Frustrating spins 1 and 5/2 on a doubly bridged pair of tetrahedra

Sites 1, 3…8 have spin s = 1; site 2 has spin s = 5/2. H = Σ J Sᵢ·Sⱼ over 14 bonds:
J = 1 on 1–2, 2–3, 2–4, 3–6, 4–5
J = −1 on 3–4, 5–6, 5–8, 6–7
J = x on 1–3, 1–4, 5–7, 6–8, 7–8
As x rises from 0, bound the first point x* at which the ground state's total spin changes.

Bounds are rounded outwards (lower ones down, upper ones up), and the intercepts and slopes of the states' lines are rounded up. Percentages come from the printed bounds.

Write H = A + xB. For x ≤ 0, Lieb–Mattis applies to the sublattices {1,3,4} and {2,5,6,7,8}, of spins 3×1 = 3 and 5/2 + 4×1 = 13/2, so S = 7/2. Let E be the lowest energy with S = 7/2, and F that of the other 9 sectors. Certified diagonalization (0.1 s) gives, at x = 0:
S | multiplets | energy ≥ | slope ⟨B⟩ ≤
1/2 | 189 | −13.715 | −1.925
3/2 | 329 | −14.573 | −0.785
5/2 | 386 | −15.252 | 1.501
7/2 | 356 | −15.875 | 4.860
9/2 | 266 | −14.484 | 4.723
11/2 | 161 | −12.359 | 4.733
13/2 | 77 | −9.348 | 4.802
The 3 sectors left out have energy ≥ −5.382.

Split B into solvable pieces, with S(…) summing spins:
  S₁·S(3,4) ≥ −1×(2 + 1) = −3
  0.5 S₇·S(5,8) ≥ −0.5×1×(2 + 1) = −1.5; likewise S₈·S(6,7)
  0.5 S₅·S₇ ≥ −0.5×1×(1 + 1) = −1; likewise S₆·S₈
Pairs in several pieces get their full J: 2×0.5 = 1 on 5–7, 7–8 (and pairs equivalent by symmetry). So B ≥ −3 − 2×1.5 − 2×1 = −8. By Weyl, F ≥ −15.252 − 8x while E's state at x = 0 gives E ≤ −15.874 + 4.86x, so x* ≥ 0.622/12.86 ≥ 0.0483.

E and F are concave, so they lie above their chords and below their states' lines ⟨A⟩ + x⟨B⟩. The spin holds while one of E's lines is under F's chords, and has changed once one of F's lines is under E's chords. A coarse scan first finds the spin changed at x = 0.5, so start there.
x = 0.5: E ≥ −13.475 with line −15.83 + 4.713x, and F ≥ −14.992 (S = 3/2) with line −14.544 − 0.892x.
  −15.874 + 4.86x minus F's chord is −0.622 at 0 and 1.548 at 0.5, so x* ≥ 0.5×0.622/2.17 ≥ 0.143.
  S = 5/2's line from x = 0, −15.251 + 1.501x, minus E's chord is 0.624 at 0 and −1.0255 at 0.5, so x* ≤ 0.5×0.624/1.6495 ≤ 0.190.
x = 0.17: E ≥ −15.052 with line −15.871 + 4.828x, and F ≥ −14.999 (S = 5/2) with line −15.248 + 1.473x.
  [0, 0.17] is safe: at worst, at 0.17, −15.050 < −14.999.
  −15.871 + 4.828x minus F's chord is −0.05124 at 0.17 and 1.535 at 0.5, so x* ≥ 0.17 + 0.33×0.05124/1.58624 ≥ 0.1806.
  −15.248 + 1.473x minus E's chord is 0.05441 at 0.17 and −1.0365 at 0.5, so x* ≤ 0.17 + 0.33×0.05441/1.09091 ≤ 0.1865.
x = 0.19: E ≥ −14.9547 with line −15.8709 + 4.8224x, and F ≥ −14.9692 (S = 5/2) with line −15.2481 + 1.4684x.
  −15.8709 + 4.8224x minus F's chord is −0.052092 at 0.17 and 0.014556 at 0.19, so x* ≥ 0.17 + 0.02×0.052092/0.066648 ≥ 0.1856.
  −15.2481 + 1.4684x minus E's chord is 0.053528 at 0.17 and −0.014404 at 0.19, so x* ≤ 0.17 + 0.02×0.053528/0.067932 ≤ 0.1858.

So 0.1856 ≤ x* ≤ 0.1858. The width is 0.11% of the lower end, and Weyl's bound reached 26% of that end. To first order in x, S = 5/2 would cross at (−15.252 + 15.875)/(4.86 − 1.501) ≈ 0.185. Classical spins start to cant near 0.200. Further diagonalization finds a ground state with S = 5/2 at x = 0.187; S = 3/2 at x = 0.5; S = 1/2 at x = 1; S = 3/2 at x = 1.5; S = 5/2 at x = 2; S = 3/2 at x = 3, 5 and 10.